Charge transfer with four strictly correlated electrons on 8 sites of a kagome lattice

A finite lattice model has four electrons, at most one per site. Along two unit vectors at 60°, the sites are A (0,0), B (1,0), C (1,1), D (3,1), E (0,2), F (1,2), G (2,2), H (1,3):

  A B
     C   D
    E F G
       H

The softened Coulomb pair energy 120/√(r² + 2) is rounded to w = 69, 54, 49, 40, 36, 32, 31 at squared distances r² = 1, 3, 4, 7, 9, 12, 13. For 0 ≤ x ≤ 0.9 the mean occupations are ρ = A 0.4, B 1 − x, C 0.6, D 0.1 + x, E 0.4, F 0.9, G 0.3, H 0.3. A plan is a mixture of configurations (lists of occupied sites) with these means, and V(x) is the least mean repulsion of any plan.

The pair energies are
   B  C  D  E  F  G  H
A 69 54 31 49 40 32 31
B    69 40 54 49 40 36
C       49 69 69 54 49
D          40 54 69 49
E             69 49 54
F                69 69
G                   69

Lower bounds. For a potential u on the sites, let c be the least of repulsion minus summed u over the 70 configurations. Averaging over a plan gives V(x) ≥ c + Σ u_i ρ_i(x), a line of slope u_D − u_B. Each u below is optimal at the stated x, and a configuration that attains c is in brackets.
1. At x = 0, u = (24, 54, 73, 0, 53, 66, 22, 15) has c = 350 − 217 = 133 (ABCF) and Σuρ = 199.1 − 54x, so V ≥ 332.1 − 54x.
2. At x = 0.9, u = (0, 23, 67, 44, 53, 85, 65, 42) has c = 297 − 196 = 101 (ACDF) and Σuρ = 197.4 + 21x, so V ≥ 298.4 + 21x.
3. Lines 1 and 2 cross at x ≈ 0.45, where u = (0, 29, 67, 23, 47, 72, 44, 38) has c = 297 − 162 = 135 (ACDF) and Σuρ = 179.7 − 6x, so V ≥ 314.7 − 6x.
4. Lines 1 and 3 cross at x ≈ 0.36, where u = (9, 38, 57, 0, 37, 49, 21, 15) has c = 299 − 117 = 182 (ABFG) and Σuρ = 145.5 − 38x, so V ≥ 327.5 − 38x.
5. Lines 2 and 3 cross at x ≈ 0.60, where u = (0, 23, 65, 41, 51, 80, 62, 42) has c = 297 − 186 = 111 (ACDF) and Σuρ = 189.7 + 18x, so V ≥ 300.7 + 18x.
6. Lines 1 and 4 cross at x ≈ 0.29, where u = (24, 53, 72, 0, 52, 64, 21, 15) has c = 350 − 213 = 137 (ABCF) and Σuρ = 195 − 53x, so V ≥ 332 − 53x.
7. Lines 3 and 5 cross at x ≈ 0.58, where u = (0, 32, 74, 30, 51, 80, 51, 42) has c = 297 − 184 = 113 (ACDF) and Σuρ = 199.7 − 2x, so V ≥ 312.7 − 2x.
8. Lines 2 and 5 cross at x ≈ 0.77, where u = (0, 23, 65, 42, 51, 81, 63, 42) has c = 297 − 188 = 109 (ACDF) and Σuρ = 191 + 19x, so V ≥ 300 + 19x.

Upper bounds. At both ends, and wherever the highest line changes, a plan attains it:
x = 0: 0.3 BCFH + 0.2 ABFG + 0.1 ABCF + 0.1 ABEF + 0.1 BCEF + 0.1 BCEG + 0.1 BDEF costs 0.3·341 + 0.2·299 + 0.1·350 + 0.1·330 + 0.1·379 + 0.1·335 + 0.1·306 = 332.1.
Lines 1 and 6, x = 0.1: 0.3 BCFH + 0.2 BDEF + 0.1 ABCF + 0.1 ABEF + 0.1 ABFG + 0.1 ACFG + 0.1 BCEG costs 0.3·341 + 0.2·306 + 0.1·350 + 0.1·330 + 0.1·299 + 0.1·318 + 0.1·335 = 326.7.
Lines 6 and 4, x = 4.5/15 = 0.3: 0.3 BDEF + 0.2 BCFH + 0.1 ABFG + 0.1 ACDF + 0.1 ACFG + 0.1 ACFH + 0.1 BCEG costs 0.3·306 + 0.2·341 + 0.1·299 + 0.1·297 + 0.1·318 + 0.1·312 + 0.1·335 = 316.1.
Lines 4 and 3, x = 12.8/32 = 0.4: 0.4 BDEF + 0.3 ACFG + 0.2 BCFH + 0.1 ACDH costs 0.4·306 + 0.3·318 + 0.2·341 + 0.1·263 = 312.3.
Lines 3 and 7, x = 2/4 = 0.5: 0.3 ACFG + 0.3 BDEF + 0.1 ACDF + 0.1 BCFH + 0.1 BDFH + 0.1 CDEH costs 0.3·318 + 0.3·306 + 0.1·297 + 0.1·341 + 0.1·297 + 0.1·310 = 311.7.
Lines 7 and 5, x = 12/20 = 0.6: 0.3 ACFG + 0.3 BDEF + 0.1 ACDF + 0.1 BDFH + 0.1 CDEH + 0.1 CDFH costs 0.3·318 + 0.3·306 + 0.1·297 + 0.1·297 + 0.1·310 + 0.1·339 = 311.5.
Lines 5 and 8, x = 0.7: 0.3 BDEF + 0.2 ACFG + 0.2 CDFH + 0.1 ACDF + 0.1 ADFH + 0.1 CDEG costs 0.3·306 + 0.2·318 + 0.2·339 + 0.1·297 + 0.1·274 + 0.1·330 = 313.3.
Lines 8 and 2, x = 1.6/2 = 0.8: 0.3 CDFH + 0.2 BDEF + 0.1 ACDF + 0.1 ACFG + 0.1 ADEF + 0.1 ADFG + 0.1 CDEG costs 0.3·339 + 0.2·306 + 0.1·297 + 0.1·318 + 0.1·283 + 0.1·295 + 0.1·330 = 315.2.
x = 0.9: 0.3 CDFH + 0.2 ADFG + 0.1 ACDF + 0.1 ADEF + 0.1 BDEF + 0.1 CDEF + 0.1 CDEG costs 0.3·339 + 0.2·295 + 0.1·297 + 0.1·283 + 0.1·306 + 0.1·350 + 0.1·330 = 317.3.
Mixing neighbouring plans attains it in between, so V is exact throughout. Its greatest sag below its end-to-end chord is 13.22, and relative to that the largest gap was 32% with 2 lines, 9.1% with 3, 3.7% with 4, 2.5% with 5 or 6 and 0.50% with 7.

At a kink two potentials are optimal, so their difference stops a combination of counts n from fluctuating:
x | slope | in every optimal plan
0.1 | −54 → −53 | n(ADH) − n(F) = 0
0.3 | −53 → −38 | n(DGH) = 1
0.4 | −38 → −6 | 32n(AB) + 13n(CE) = 45
0.5 | −6 → −2 | n(F) − 3n(EH) − 4n(B) − 7n(A) = −6
0.6 | −2 → 18 | 11n(DG) − 9n(BC) = 2
0.7 | 18 → 19 | n(DFG) = 2
0.8 | 19 → 21 | n(F) − n(ABH) = 0
For any bias b between −38 and −6, V(x) − bx is least at x = 0.4.